Gap of an XYZ ferromagnet at its factorizing field on the centred square lattice

Spins ½ sit on the centred square lattice (each corner site has 4 axial bonds and 4 diagonal bonds; each centre site has 4 diagonal bonds). H sums a term h over the bonds: P + (1/2)Q on axial bonds and 2P + 2Q on diagonal bonds, where P projects on |↑↑⟩ − 2|↓↓⟩ and Q on the singlet. Bound the least nonzero level Δ in the limit of large tori.

All bounds are rounded outwards (lower ones down, upper ones up). The percentage width comes from the printed bounds.

In Pauli matrices, h = 3/8 − (13/40)XX′ + (3/40)YY′ + (1/8)ZZ′ − (3/20)(Z + Z′) on axial bonds and h = 1 − (9/10)XX′ − (1/10)YY′ − (3/10)(Z + Z′) on diagonal bonds. The two uniform products of |↑⟩ ± (√2/2)|↓⟩ have zero energy, and overlap by 1/3 per site.

Upper bounds. Call one ground state's spin 0 and the orthogonal spin 1. Then h on axial bonds gives 01 the energy 13/20 and 11 the energy 1/5, with amplitude 3/20 for 01 ↔ 10 and −√2/5 for 01 ↔ 11; h on diagonal bonds gives 01 the energy 9/5 and 11 the energy 2/5, with amplitude −1/5 for 01 ↔ 10 and −2√2/5 for 01 ↔ 11. Waves of a few flips become orthogonal to both ground states on large tori. One flip spread evenly over all sites costs 2 × 4/5 + 4 × 8/5 = 8. The normalized uniform waves of one flip on corner sites, one flip on centre sites, two on axial bonds and two on diagonal bonds have the matrix [[52/5,−4/5,−4/5,−4√2/5], [−4/5,36/5,0,−4√2/5], [−4/5,0,37/2,−2√2/5], [−4√2/5,−4√2/5,−2√2/5,141/10]], whose lowest level gives Δ ≤ 6.75. The best one-flip Bloch wave found gives Δ ≤ 7.02. Bloch waves of all configurations within 1, 2 moves of one flip (8, 50 per cell, 0.03 s) give 6.75, 6.72, and 95.4% of the best one's weight is on single flips. Allowing up to 4 moves gains nothing in the first 3 digits.

Lower bounds come from H² ≥ γH. In H², products of disjoint bonds are ≥ 0, and adjacent ones obey {h,h′} ≥ −c(h + h′), with c set by the worse parity sector of three spins:
axial then axial, on ↓↑↑, ↑↓↑, ↑↑↓, ↓↓↓: h + h′ = [[9,−5,0,−8], [−5,10,−5,0], [0,−5,9,−8], [−8,0,−8,32]]/20, {h,h′} = [[40,−45,89,−168], [−45,50,−45,80], [89,−45,40,−168], [−168,80,−168,512]]/400, c = 49/180
axial then diagonal, on ↑↑↑, ↓↓↑, ↓↑↓, ↑↓↓: h + h′ = [[12,−8,0,−16], [−8,36,−20,0], [0,−20,25,−5], [−16,0,−5,37]]/20, {h,h′} = [[16,−56,60,−36], [−56,160,−105,57], [60,−105,50,−65], [−36,57,−65,80]]/100, c = 0.4243 ≤ 0.425
diagonal then diagonal, on ↑↑↑, ↓↓↑, ↓↑↓, ↑↓↓: h + h′ = [[4,−4,0,−4], [−4,13,−5,0], [0,−5,10,−5], [−4,0,−5,13]]/5, {h,h′} = [[8,−28,40,−28], [−28,80,−65,41], [40,−65,50,−65], [−28,41,−65,80]]/25, c = 3/5
Also (1/2)h ≤ h² ≤ h on axial bonds and h² = 2h on diagonal bonds. So the weakest bonds, the axial ones, are left with γ = 1/2 − 6 × 49/180 − 8 × 0.425 ≈ −4.5, which proves nothing.

Knabe's argument squares the star of bonds at each site, which counts each adjacent pair once and each h² twice. The star of 8 at corner sites has gap ≥ 0.63 and the star of 4 at centre sites has gap ≥ 1.53 (a root of 25x³ − 270x² + 833x − 732). Then the weakest bonds, the diagonal ones, are left with γ = 0.63 + 1.53 − 2, and Δ ≥ 4/25.
The triangles of bonds have gap 19/10. Square each instead, correct the count of h², and pay c for the adjacent pairs left over. Then the weakest bonds, the diagonal ones, are left with γ = 2 × 1.9 − 2 − 4 × 3/5 − 2 × 0.425 ≈ −1.5, which proves nothing.

A semidefinite program instead splits H² − γH, sharing out its nearby products and each P and Q among clusters so that every cluster's operator is ≥ 0:
clusters added | shapes so far | unknown weights | Δ ≥ | seconds
three connected sites | 7 | 18 | fails (≈ −0.78) | 0.02
a site with its neighbours and all their mutual bonds | 9 | 54 | 5.83 | 5
loops of 3 and 4 sites | 10 | 58 | 5.83 | 5
all connected sets of 4 | 31 | 245 | 5.83 | 6
all connected sets of 5 | 123 | 1630 | 6.44 | 16
two loops with a common bond, up to 7 sites | 124 | 1644 | 6.47 | 18
Without the products of disjoint bonds, the last row would give 2.35.

So 6.47 ≤ Δ ≤ 6.72, a width of 3.7% of the upper bound.